Bounds on the spin states of a linear bridge between two t₂g³ ions

The cluster has eight orbitals and 10 electrons, with model parameters in eV:
- ions A and B: orbitals xz, yz and xy at ε = −8.8, with yz raised by 1; U = 5, J = 0.8
- ligand L: orbitals x and y at ε = −6; U = 4, J = 1.2
Each atom has Σ εᵢnᵢ + U Σ nᵢ↑nᵢ↓, plus Kanamori's (U − 5J/2)nᵢnⱼ − 2J Sᵢ·Sⱼ + J(c†ᵢ↑c†ᵢ↓cⱼ↓cⱼ↑ + h.c.) for each pair of its orbitals. The hopping −t Σσ (c†ᵢσ cⱼσ + h.c.) has t = 0.5 for A(xz)–L(x), A(yz)–L(y), B(xz)–L(x) and B(yz)–L(y).

E(S) is this finite model's lowest energy with total spin S, measured from −47.2 eV, the rounded minimum without hopping. Which spin is lowest, and how much of the Hilbert space does a proof need?

Bounds are rounded outwards (lower ones down, upper ones up, after a tiny safety margin that can shift even round values). Unless stated otherwise, differences and percentages come from the printed numbers, and those marked ≤ are rounded up.

Write n(s) for an atom with n electrons and spin s. The atomic multiplets used below are
- A and B: 2(1) at −15 and −14; 3(3/2) at −17.6; 3(1/2) at −15.681 and −15.2; 4(1) at −14.6 and −13.6; 5(1/2) at −8
- L: 2(1) at −11.6; 2(0) at −9.2 and −6.8; 3(1/2) at −12; 4(0) at −12

Sort the states of spin S into classes by the multiplet on each atom, merging classes that differ by a symmetry of the bond pattern. If a state's parts have lengths xₖ, then ⟨H⟩ ≥ Σ fₖxₖ² − 2Σ τₖₗxₖxₗ, where fₖ is class k's atomic energy and τₖₗ, for l < k, is the norm of the hopping between two classes. So this comparison matrix's lowest eigenvalue bounds E(S) from below. H also conserves the parity of the electron count in each of {A(xz), L(x), B(xz)}, {A(yz), L(y), B(yz)}, A(xy) and B(xy), so each parity sector can have its own matrix, and E(S) is at least the least of their bounds. Numerically a lowest state lies in (even, even, odd, odd) for S = 0 and 3. There the matrix has 53 classes for S = 0 and five classes for S = 3, of which the table lists the main ones.

class | A L B | f | τ to earlier rows, S = 0 | τ to earlier rows, S = 3 | x² at the bound, S = 0 | true weight
1 | 3(3/2) 4(0) 3(3/2) | 0 | – | – | 0.921 | 0.921
2 | 4(1) 3(1/2) 3(3/2) | 3 | 0.707 to 1 | 0.707 to 1 | 0.049 | 0.049
3 | 4(1) 3(1/2) 3(3/2) | 4 | 0.707 to 1 | 0.707 to 1 | 0.028 | 0.028
4 | 4(1) 3(1/2) 3(1/2) | 4.919 | – | no such state | 0.00002 | <10⁻⁵
5 | 4(1) 3(1/2) 3(1/2) | 5.4 | – | no such state | 0.00003 | 0.00001
6 | 4(1) 4(0) 2(1) | −14.6 − 12 − 14 + 47.2 = 6.6 | 0.577 to 2, 0.166 to 4, 0.408 to 5 | no such state | 0.0004 | 0.0004
7 | 4(1) 4(0) 2(1) | −13.6 − 12 − 15 + 47.2 = 6.6 | 0.577 to 3 | no such state | 0.0002 | 0.0002
8 | 4(1) 2(1) 4(1) | 7.4 | 0.289 to 2, 0.289 to 3, 0.166 to 4, 0.408 to 5 | 0.500 to 2, 0.500 to 3 | 0.0003 | 0.0002
9 | 4(1) 2(0) 4(1) | 8.8 | 0.577 to 2, 0.472 to 4, 0.408 to 5 | no such state | 0.0002 | 0.0002
10 | 4(1) 2(0) 4(1) | 9.8 | 0.408 to 2, 0.408 to 3, 0.117 to 4, 0.289 to 5 | no such state | 0.0003 | 0.0003
11 | 5(1/2) 2(1) 3(3/2) | 10 | 0.500 to 2, 0.500 to 3 | 0.500 to 2, 0.500 to 3 | 0.0004 | 0.0004
12 | 4(1) 2(0) 4(1) | 10.8 | 0.577 to 3 | no such state | 0.00008 | 0.00008
13 | 4(1) 2(0) 4(1) | 11.2 | 0.577 to 2, 0.472 to 4, 0.408 to 5 | no such state | 0.0001 | 0.0001
14 | 4(1) 2(0) 4(1) | 13.2 | 0.577 to 3 | no such state | 0.00006 | 0.00005
the rest | … | … | … | … | 0.00006 | 0.00004

With their entries unrounded, the whole matrices' lowest eigenvalues are at least −0.28611 and −0.27794. Next, keep all states below a cut in f. Alone they give an upper bound. Keeping their coupling to the rest, whose own block is replaced by floors from its comparison matrix, gives a lower bound. For S = 0 the cuts keep 1, 1, 102, 434 and 836 of 1176 states. The last row is a verified diagonalization, and the others took 18 s in all.

method | E(0) | E(1) | E(2) | E(3)
classes by charge alone | ≥ −0.5108 | ≥ −0.5108 | ≥ −0.4217 | ≥ −0.3139
classes by multiplet | ≥ −0.2972 | ≥ −0.3679 | ≥ −0.3643 | ≥ −0.2844
classes by multiplet and parity | ≥ −0.2862 | ≥ −0.3102 | ≥ −0.3096 | ≥ −0.2780
cut at 1 eV | [−0.287, 0.001] | [−0.311, 0.001] | [−0.310, 0.001] | [−0.278, 0.001]
cut at 3 eV | [−0.287, 0.001] | [−0.311, 0.001] | [−0.310, 0.001] | [−0.278, 0.001]
cut at 6 eV | [−0.2860, −0.2700] | [−0.2949, −0.2700] | [−0.2881, −0.2700] | [−0.2780, −0.2700]
cut at 10 eV | [−0.2859, −0.2791] | [−0.2853, −0.2783] | [−0.2820, −0.2768] | [−0.2780, −0.2744]
cut at 16 eV | [−0.2859, −0.2856] | [−0.2846, −0.2843] | [−0.2819, −0.2818] | [−0.2780, −0.2779]
all states | [−0.28581, −0.28580] | [−0.28450, −0.28449] | [−0.28188, −0.28187] | [−0.27794, −0.27793]

For S = 0 the multiplet bound in the sector shown misses the last row's upper end by 0.00031 eV, or 0.11% of |E(0)|, which measures the gain from hopping. Making the true state's couplings between classes all negative accounts for 71% of the unrounded slack; that part is interference around loops of classes. The ground state is a singlet, and the triplet is 1.30 to 1.32 meV higher. Given its upper bound, the rows down to the cut at 10 eV already exclude the other spins shown. Comparing the bounds by multiplet and parity with each other would wrongly favour S = 1. Successive intervals from S = 0 are in the ratio 1 : 2.00 : 3.01, where a Heisenberg coupling gives 1 : 2 : 3 and pure double exchange gives equal ones.

With every hopping scaled, the bound by multiplet and parity and a numerical eigenvector give these brackets.

factor | E(0) | E(1) | E(2) | E(3) | width/|E(0)|
0.25 | [−0.01821, −0.01820] | [−0.01830, −0.01819] | [−0.01830, −0.01818] | [−0.01817, −0.01816] | ≤0.06%
0.5 | [−0.07254, −0.07252] | [−0.0741, −0.0724] | [−0.0741, −0.0722] | [−0.07199, −0.07198] | ≤0.03%
1.5 | [−0.6323, −0.6291] | [−0.754, −0.623] | [−0.744, −0.611] | [−0.59426, −0.59425] | 0.51%
2 | [−1.107, −1.090] | [−1.479, −1.074] | [−1.405, −1.042] | [−0.99517, −0.99516] | 1.6%